The order of the low levels of Be₂Li⁹⁺ (line, R = 1.25 bohr)

Two electrons move in the continuum around fixed nuclei: Be(1), Li and Be(2) lie on a line in that order, with spacing R, where R = 1.25. In atomic units Ĥ = h₁ + h₂ + 1/r₁₂, with h = −∇²/2 − 4/r_Be(1) − 3/r_Li − 4/r_Be(2). Energies omit the nuclear repulsion, 2·12/1.25 + 16/2.5 = 25.6. The point group is D∞h, of whose rotations about the z axis only multiples of 45° are used to sort the states. Levels are numbered 1¹Σg⁺, 2¹Σg⁺, … in each sector. How much of their order can be proved?

Bounds are rounded outwards (lower ones down, upper ones up). Gaps come from the printed numbers.

The states of h below −4 are counted by the eigenvalues above 1 of its Birman–Schwinger kernel. Expanding that in 1518 Sturmians, with a bound on the rest, shows that eigenvalue number 16 is at most 0.955, so there are only 15: 4×σg + 3×σu + 2×πu + πg + δg. Gaussian orbitals |i⟩ approximate those, and 2×πu + 2×σg + 2×σu + πg more allow for correlation. Bounds on their residuals prove h ≥ Σ eᵢ|i⟩⟨i| − 4(1 − P), where P projects on all 25. These are the main ones used below, with their radius about the centre of charge, their mean inverse distance from each kind of centre (which shows where they sit) and their e:

orbital | √⟨r²⟩ | ⟨1/r_Be(1)⟩ | ⟨1/r_Li⟩ | e
1σg | 1.20 | 1.98 | 1.10 | −12.202
1σu | 1.28 | 2.19 | 0.83 | −12.056
2σg | 0.729 | 1.07 | 2.87 | −10.538
1πu | 1.18 | 0.74 | 1.07 | −6.410
2σu | 1.1 | 1.04 | 1.22 | −6.082
3σg | 1.5 | 0.70 | 1.12 | −5.449

Without repulsion a configuration has its bare energy, the sum of its e. A state with an electron outside P is only known to lie above −12.202 − 4 = −16.202, a ceiling on every bound from these orbitals. Bazley's projection restores part of the repulsion: by Cauchy–Schwarz, 1/r₁₂ is at least the operator that is (Q r₁₂ Q)⁻¹ on a set Q of configurations and 0 elsewhere, so that replacement lowers every level. Here Q holds all 625 products, and the true Ĥ in the same space gives upper bounds (11 s). Each gap is relative to the level's distance below the one-electron ion at −12.199.

level | leading configuration (uncertified) | its bare energy | lower | upper | gap
1¹Σg⁺ | (1σg)² 59% | −12.202 − 12.202 = −24.404 | −23.824 | −23.815 | 0.077%
1³Σu⁺ | 1σg 1σu over 99% | −12.202 − 12.056 = −24.258 | −23.809 | −23.802 | 0.060%
1¹Σu⁺ | 1σg 1σu 72% | −12.202 − 12.056 = −24.258 | −22.544 | −22.421 | 1.2%
2¹Σg⁺ | (1σu)² 39% | −12.056 − 12.056 = −24.112 | −22.514 | −22.388 | 1.2%
1³Σg⁺ | 1σg 2σg over 99% | −12.202 − 10.538 = −22.740 | −21.953 | −21.930 | 0.24%
2³Σu⁺ | 1σu 2σg 99% | −12.056 − 10.538 = −22.594 | −21.831 | −21.809 | 0.23%
3¹Σg⁺ | 1σg 2σg 68% | −12.202 − 10.538 = −22.740 | −21.466 | −21.235 | 2.6%
2¹Σu⁺ | 1σu 2σg 71% | −12.056 − 10.538 = −22.594 | −21.416 | −21.198 | 2.4%
4¹Σg⁺ | (2σg)² 94% | −10.538 − 10.538 = −21.076 | −19.571 | −19.349 | 3.1%
1³Πu | 1σg 1πu 95% | −12.202 − 6.410 = −18.612 | −17.935 | −17.920 | 0.26%
1¹Πu | 1σg 1πu 93% | −12.202 − 6.410 = −18.612 | −17.897 | −17.874 | 0.41%
1³Πg | 1σu 1πu 94% | −12.056 − 6.410 = −18.466 | −17.813 | −17.800 | 0.23%
1¹Πg | 1σu 1πu 91% | −12.056 − 6.410 = −18.466 | −17.808 | −17.792 | 0.29%
3³Σu⁺ | 1σg 2σu 95% | −12.202 − 6.082 = −18.284 | −17.512 | −17.466 | 0.87%
3¹Σu⁺ | 1σg 2σu 85% | −12.202 − 6.082 = −18.284 | −17.418 | −17.305 | 2.2%
2³Σg⁺ | 1σu 2σu 91% | −12.056 − 6.082 = −18.138 | −17.402 | −17.358 | 0.85%
5¹Σg⁺ | 1σu 2σu 72% | −12.056 − 6.082 = −18.138 | −17.318 | −17.232 | 1.7%
3³Σg⁺ | 1σg 3σg 88% | −12.202 − 5.449 = −17.651 | −17.025 | −16.999 | 0.54%

The same calculation puts every other level at −16.979 or above, so exactly 8·1 + 2·2 + 6·3 + 2·6 = 42 states lie lower, counting each level's spin and spatial degeneracy. The proved order is 1¹Σg⁺ < 1³Σu⁺ < {1¹Σu⁺, 2¹Σg⁺} < 1³Σg⁺ < 2³Σu⁺ < {3¹Σg⁺, 2¹Σu⁺} < 4¹Σg⁺ < 1³Πu < 1¹Πu < {1³Πg, 1¹Πg} < 3³Σu⁺ < {3¹Σu⁺, 2³Σg⁺, 5¹Σg⁺} < 3³Σg⁺, with chains of overlapping enclosures in braces. Within braces, 2³Σg⁺ lies below 5¹Σg⁺. Repulsion puts 2³Σu⁺ below 3¹Σg⁺, although 1σu 2σg starts 0.146 above 1σg 2σg.

Separate Temple–Lehmann bounds with correlated Gaussians narrow 1¹Σg⁺ to [−23.8162151, −23.8161552], 1³Σu⁺ to [−23.8029776, −23.8029508], 1¹Σu⁺ to [−22.429809, −22.429534] and 2³Σu⁺ to [−21.811015, −21.810929].

Where one configuration makes up at least half of both a triplet and a singlet of the same symmetry, the best of these enclosures test Hund's rule. The means are those of the pure configuration in each spin:

configuration | levels | ⟨r₁₂⟩ | ⟨1/r₁₂⟩ | singlet − triplet | lower level
1σg 1σu | 1³Σu⁺, 1¹Σu⁺ | 2.32, 0.636 | 0.459, 2.26 | [1.3731418, 1.3734436] | triplet
1σg 2σg | 1³Σg⁺, 3¹Σg⁺ | 1.35, 1.22 | 0.808, 1.29 | [0.464, 0.718] | triplet
1σu 2σg | 2³Σu⁺, 2¹Σu⁺ | 1.49, 1.24 | 0.776, 1.10 | [0.394929, 0.613015] | triplet
1σg 1πu | 1³Πu, 1¹Πu | 1.60, 1.53 | 0.743, 0.831 | [0.023, 0.061] | triplet
1σu 1πu | 1³Πg, 1¹Πg | 1.63, 1.62 | 0.724, 0.773 | [−0.008, 0.021] | undecided
1σg 2σu | 3³Σu⁺, 3¹Σu⁺ | 1.48, 1.43 | 0.866, 1.09 | [0.048, 0.207] | triplet
1σu 2σu | 2³Σg⁺, 5¹Σg⁺ | 1.54, 1.49 | 0.838, 1.06 | [0.040, 0.170] | triplet